Weighted clusters for the spin-1/2 Heisenberg model on the pendant-spin ruby lattice, J = (1, 1, 1)

Spins 1/2 sit on the infinite ruby lattice with one extra site hanging from every site. Its 2D cell has twelve sites (A1 to A6, B1 to B6), and A4(0,1) is A4 shifted by (0,1) cells. Each cell's 18 bonds form three symmetry classes:
class 1, J₁ = 1: A1–A3, A1–A6, A2–A4, A2–A5, A3–A6, A4–A5 (making triangles)
class 2, J₂ = 1: A1–A2, A1–A4(0,1), A2–A3(−1,0), A3–A5(0,1), A4–A6(−1,0), A5–A6 (making hexagons)
class 3, J₃ = 1: A1–B1, A2–B2, A3–B6, A4–B3, A5–B4, A6–B5 (to the pendant sites, making dimers)
H = Σ J Sᵢ·Sⱼ counts each bond once, with ħ = 1. Bound the ground-state energy per site, e.

Bounds are rounded outwards (lower ones down, upper ones up). Unless stated otherwise, gaps and percentages come from the printed numbers.

Let c₁, c₂, c₃ be the means of ⟨S·S⟩ over each class. Then e = 0.5 c₁ + 0.5 c₂ + 0.5 c₃. Adding angular momenta shows 2c₂ + c₃ ≥ −5/4 on a three-arm star (A1, A2, B1, A4(0,1)) and 2c₁ + c₃ ≥ −5/4 on a three-arm star (A1, A3, A6, B1). Multiplying by 0.25 and 0.25 and summing gives e ≥ −0.6250.

Any state bounds e from above. These repeat a unit along the given cell vectors, perhaps with commuting or disjoint gates on top, so that interval arithmetic can evaluate them on the infinite lattice.
optimized unit | repeated by | e ≤
24 unentangled spins | (1,0) (1,−2) | −0.2916
24 spins with 36 commuting gates exp(−iθSᶻSᶻ), one a bond, in local axes | (1,0) (1,−2) | −0.4258
two 12-site clusters | (1,0) (1,−2) | −0.4343
one 12-site cluster joined by two 4-site gates | (1,0) (0,1) | −0.4521

For Anderson's cluster bound, spread one cell's total couplings, 6 for c₁, 6 for c₂ and 6 for c₃, over the matching terms in a cluster, to make an operator W. Averaged over its symmetry copies, ⟨W⟩ = 12e in the ground state, so e ≥ λ/12 for its lowest eigenvalue λ. The weights can be tuned, and other terms added with weights that cancel over equivalent places, since neither changes that average. These are five of 37 clusters tried with tuned weights, each the best trade-off of bound and simplicity in its size range, except III, picked as a weaker contrast:
I, A1 with its five neighbours and two further sites: A1, B1, A3, A6, A2, A4(0,1), A5, A5(0,1)
II, a class-1 triangle with seven of its nine neighbours: A1, A3, A6, B6, B1, B5, A2, A5, A4(1,0), A4(0,1)
III, a square with six of its ten neighbours: A1, A2, A5, A6, A3, A4, B1, B2, B4, B5
IV, a square with eight of its ten neighbours and one further site: A1, A2, A5, A6, A3, A4, B2, B4, B1, B5, A3(−1,0), A3(0,−1), B3
V, a square with its ten neighbours and two further sites: A1, A2, A5, A6, A3, A4, B3, B6, B1, B2, B4, B5, A3(−1,0), A3(0,−1), A4(1,0), A4(0,1)

The table has certified lower bounds on e, with the number of free weights in brackets. The gap is from a row's best bound to the best trial state's energy, relative to that energy's magnitude, 0.4521.
cluster | sites | bonds by class | equal weights | tuned weights | added pair terms | added four-site terms | gap | seconds
I | 8 | 5+4+1 | −0.6484 | −0.5047 (3) | −0.4987 (5) | −0.4982 (11) | 10% | 0.2
II | 10 | 4+4+3 | −0.5738 | −0.4969 (4) | −0.4965 (12) | −0.4964 (106) | 9.8% | 1
III | 10 | 6+2+4 | −0.5490 | −0.5412 (1) | −0.5404 (2) | −0.5404 (3) | 20% | 0.3
IV | 13 | 6+4+5 | −0.5283 | −0.4919 (6) | −0.4880 (21) | not run | 7.9% | 2
V | 16 | 6+6+6 | −0.5240 | −0.4886 (3) | −0.4849 (11) | not run | 7.3% | 24
On V, tuned weights close 49% of the gap from −0.5240 and added pair terms 5.1%. The 8 sites of I beat the 10 of III by 0.0422.

Number the sites of IV from 1 to 13. Each row's terms share its weight evenly.
for | terms | equal weight | mean in a ground state of that W | tuned weight
c₁ | 1–4 | 1 | −0.032 | 0.3
c₁ | 1–5, 4–5 | 2 | −0.255 | 0.5
c₁ | 2–3 | 1 | −0.042 | 2.2
c₁ | 2–6, 3–6 | 2 | −0.131 | 3
c₂ | 1–2, 3–4 | 3 | −0.264 | 3.3
c₂ | 2–11, 3–12 | 3 | −0.509 | 2.7
c₃ | 1–9, 4–10 | 2.4 | −0.589 | 0.9
c₃ | 2–7, 3–8 | 2.4 | −0.385 | 5
c₃ | 6–13 | 1.2 | −0.695 | 0.1
Equal weights let c₃ be −0.695 on 6–13 but −0.385 on the equivalent 2–7. Tuning gives these two terms the weights 0.10 and 2.5, and both means become −0.541 in a mixture of the tuned W's lowest states. For total Sᶻ = 1/2, 3/2, 5/2, 7/2, 9/2, W's lowest levels are −5.9045, −5.8534, −5.7532, −5.4379, −4.8979, and no other sector goes below the least of them. With these rounded weights, interval Cholesky factorization proves W ≥ −5.9045, so e ≥ −0.4921. The table's −0.4919 comes from a separate certificate, with the weights tuned to seven decimals.

That optimum still tells apart operators that the lattice makes equivalent. Added terms equalize the sets (a), (b) and (c) in turn, each the best of up to four tried, using eight of the 15 further free weights.
set | added terms | mean just before its turn | weight
(a) | S·S on 1–8, 4–7 | −0.118 | −0.38
(a) | S·S on 2–10, 3–9 | −0.073 | 0.82
(a) | S·S on 11–13, 12–13 | −0.121 | −0.44
(b) | S·S on 1–10, 4–9 | 0.121 | 0.22
(b) | S·S on 2–8, 3–7 | 0.117 | 0.47
(b) | S·S on 2–13, 3–13 | 0.103 | −1.37
(b) | S·S on 5–9, 5–10 | 0.102 | −0.2
(b) | S·S on 6–7, 6–8 | 0.120 | 0.88
(c) | S·S on 1–6, 4–6 | 0.106 | 0.09
(c) | S·S on 2–5, 3–5 | 0.081 | −0.49
(c) | S·S on 2–12, 3–11 | 0.140 | 0.4
The nine earlier weights are now 0.36, 0.21, 2.72, 2.71, 3.18, 2.82, 0.75, 5.27, −0.02. With this rounding, W ≥ −5.8658, so e ≥ −0.4889, a gain of 0.0032. With unrounded weights, the three steps bring 34%, 29% and 37% of the gain. The table's −0.4880 comes from a separate certificate, with all 21 free weights tuned to seven decimals.

The best lower bound is the table's entry for V with added pair terms, whose certificate isn't printed. So −0.4849 ≤ e ≤ −0.4521, which is 0.1605 to 0.1933 below the unentangled state's −0.2916. Diagonalizing 12 sites with periods (1,0) (0,1) gives an uncertified −0.4489, which the upper bound rules out for the infinite lattice.
uncertified mean | optimum of cluster V | best trial state | difference × coefficient in e
c₁ | −0.1432 | −0.1269 | 0.0082
c₂ | −0.2770 | −0.1436 | 0.0667
c₃ | −0.5494 | −0.6338 | −0.0422
The last column adds up to 0.0327, which differs from cluster V's gap of 0.0328 owing to rounding.

Retuning cluster IV, without added terms, at other values of J₂ gives these bounds, beside its uncertified means:
J₂ | e ≥ | c₁ | c₂ | c₃
0.25 | −0.4209 | −0.15 | −0.07 | −0.67
0.5 | −0.4347 | −0.15 | −0.15 | −0.64
0.75 | −0.4589 | −0.15 | −0.23 | −0.59
1.25 | −0.5317 | −0.15 | −0.34 | −0.49
1.5 | −0.5761 | −0.14 | −0.37 | −0.45
2 | −0.6740 | −0.14 | −0.41 | −0.39
Used as a trial state at another J₂, the original ground state has energy e + (0.5 c₂)(J₂ − 1), which can't be below that row's bound. Since e ≤ −0.4521, J₂ = 2 gives c₂ ≥ (−0.6740 + 0.4521)/0.5 ≥ −0.444 and J₂ = 0.25 gives c₂ ≤ (−0.4209 + 0.4521)/(−0.375) ≤ −0.083.